A parabolic quantum dot with Dresselhaus coupling and an exchange field

An electron in the continuum plane has H = ½π² + ½r² + (1/3)(σ_xπ_x − σ_yπ_y) + ½σ_z, with π = p, Pauli matrices σ and ħ = m = e = 1. Enclose E, the lowest level with J = L_z − σ_z/2 = −5/2.

Bounds, including intermediate ones, are rounded outwards (lower ones down, upper ones up). Relative gaps come from the printed numbers.

With n₊ and n₋ circular quanta, L_z = n₊ − n₋ and the energy is 1 + n₊ + n₋ + ½σ_z. The coupling raises n₊ while turning ↓ to ↑, with the squared element (1/9)(n₊ + 1), and raises n₋ while turning ↑ to ↓, with (1/9)(n₋ + 1). The sector is a chain with energies aᵢ and bonds bᵢ from i to i + 1:
i | n₊, n₋, spin | aᵢ | bᵢ²
0 | 0, 2, ↑ | 3.5 | 1/3
1 | 0, 3, ↓ | 3.5 | 1/9
2 | 1, 3, ↑ | 5.5 | 4/9
3 | 1, 4, ↓ | 5.5 | 2/9
4 | 2, 4, ↑ | 7.5 | 5/9
5 | 2, 5, ↓ | 7.5 | 1/3
6 | 3, 5, ↑ | 9.5 | 2/3
7 | 3, 6, ↓ | 9.5 | 4/9

Read as a gauge field, the coupling costs 1/9, and the diamagnetic inequality gives H ≥ 1 − 1/9 − 0.5 = 7/18.

Cutting the chain gives upper bounds. For lower bounds, Cauchy–Schwarz trades each bond b of the tail for shifts −w and −b²/w of its two sites. If the tail then stays above ε, there are at most as many levels below ε as negative pivots dᵢ = aᵢ − ε − bᵢ²/dᵢ₊₁.

Keep 3 sites, with w alternating between 0.18 and 0.056 from b₂ on. Site 3 becomes 5.5 − 0.056 − (4/9)/0.18 ≥ 2.9748, and site 4 becomes 7.5 − 0.18 − (2/9)/0.056 ≥ 3.3517. Every two sites these rise by 1.4 and 0.016. At ε = 2.8992:
  d₂ = 2.6008 − 0.18 ≈ 2.4208
  d₁ = 0.6008 − (1/9)/2.4208 ≈ 0.5549015
  d₀ = 0.6008 − (1/3)/0.5549015 ≈ 0.000093
With no negative pivots, E ≥ 2.8992. The plain cut at ε = 2.9009 has
  d₂ = 2.5991
  d₁ = 0.5991 − (1/9)/2.599 ≈ 0.55635
  d₀ = 0.5991 − (1/3)/0.55635 ≈ −0.000043
With one negative pivot, E ≤ 2.9009.

Keep 6 sites, with w alternating between 0.056 and 0.11 from b₅ on. Site 6 becomes 9.5 − 0.11 − (1/3)/0.056 ≥ 3.437619047, and site 7 becomes 9.5 − 0.056 − (2/3)/0.11 ≥ 3.383393939. Every two sites these rise by 0.016 and 0.99. At ε = 2.899300413:
  d₅ = 4.600699587 − 0.056 ≈ 4.5446996
  d₄ = 4.600699587 − (5/9)/4.5446996 ≈ 4.47845706
  d₃ = 2.600699587 − (2/9)/4.47845706 ≈ 2.551079323
  d₂ = 2.600699587 − (4/9)/2.551079323 ≈ 2.4264813883
  d₁ = 0.600699587 − (1/9)/2.4264813883 ≈ 0.55490854502
  d₀ = 0.600699587 − (1/3)/0.55490854502 ≈ 0.00000000087
With no negative pivots, E ≥ 2.899300413. The plain cut at ε = 2.899300425 has
  d₅ = 4.600699575
  d₄ = 4.600699575 − (5/9)/4.6006996 ≈ 4.47994
  d₃ = 2.600699575 − (2/9)/4.47994 ≈ 2.551096
  d₂ = 2.600699575 − (4/9)/2.551096 ≈ 2.4264825
  d₁ = 0.600699575 − (1/9)/2.4264825 ≈ 0.554908554
  d₀ = 0.600699575 − (1/3)/0.554908554 ≈ −0.0000000014
With one negative pivot, E ≤ 2.899300425.

In exact arithmetic, with gaps relative to the oscillator energy 1:
sites | first w | lower | upper | relative gap | seconds
1 | 0.61 | 2.88 | 3.51 | 0.63 | 0.03
2 | 0.056 | 2.893 | 2.923 | 0.030 | 0.04
3 | 0.18 | 2.8992 | 2.9009 | 0.0017 | 0.04
4 | 0.056 | 2.899296 | 2.899333 | 3.7e-5 | 0.04
5 | 0.13 | 2.89930035 | 2.89930129 | 9.4e-7 | 0.04
6 | 0.056 | 2.899300413 | 2.899300425 | 1.2e-8 | 0.04

The eigenstate's weights on sites 0 to 5 are about 0.4752, 0.5144, 0.0097, 6.6e-4, 7.3e-6 and 2.0e-7 (uncertified). They give ⟨σ_z⟩ ≈ −0.030.

The lowest level at six values of J:
J | without the coupling | lower | upper
3/2 | 1.5 | 1.39177 | 1.39178
1/2 | 0.5 | 0.44444 | 0.44445
−1/2 | 1.5 | 1.14120 | 1.14121
−3/2 | 2.5 | 2.00445 | 2.00446
−5/2 | 3.5 | 2.89930 | 2.89931
−7/2 | 4.5 | 3.81054 | 3.81055
Of these, J = 1/2 is the lowest. Any other J has n₊ ≥ 2 or n₋ ≥ 4, so its quanta carry at least 2. Completing squares with a share 0.25 of that energy absorbs the coupling, and leaves at least 1 + 0.75·2 + min(−0.5 − (1/9)/0.25, 0.5 − (1/9)/0.25) ≥ 1.555, so J = 1/2 is the ground state.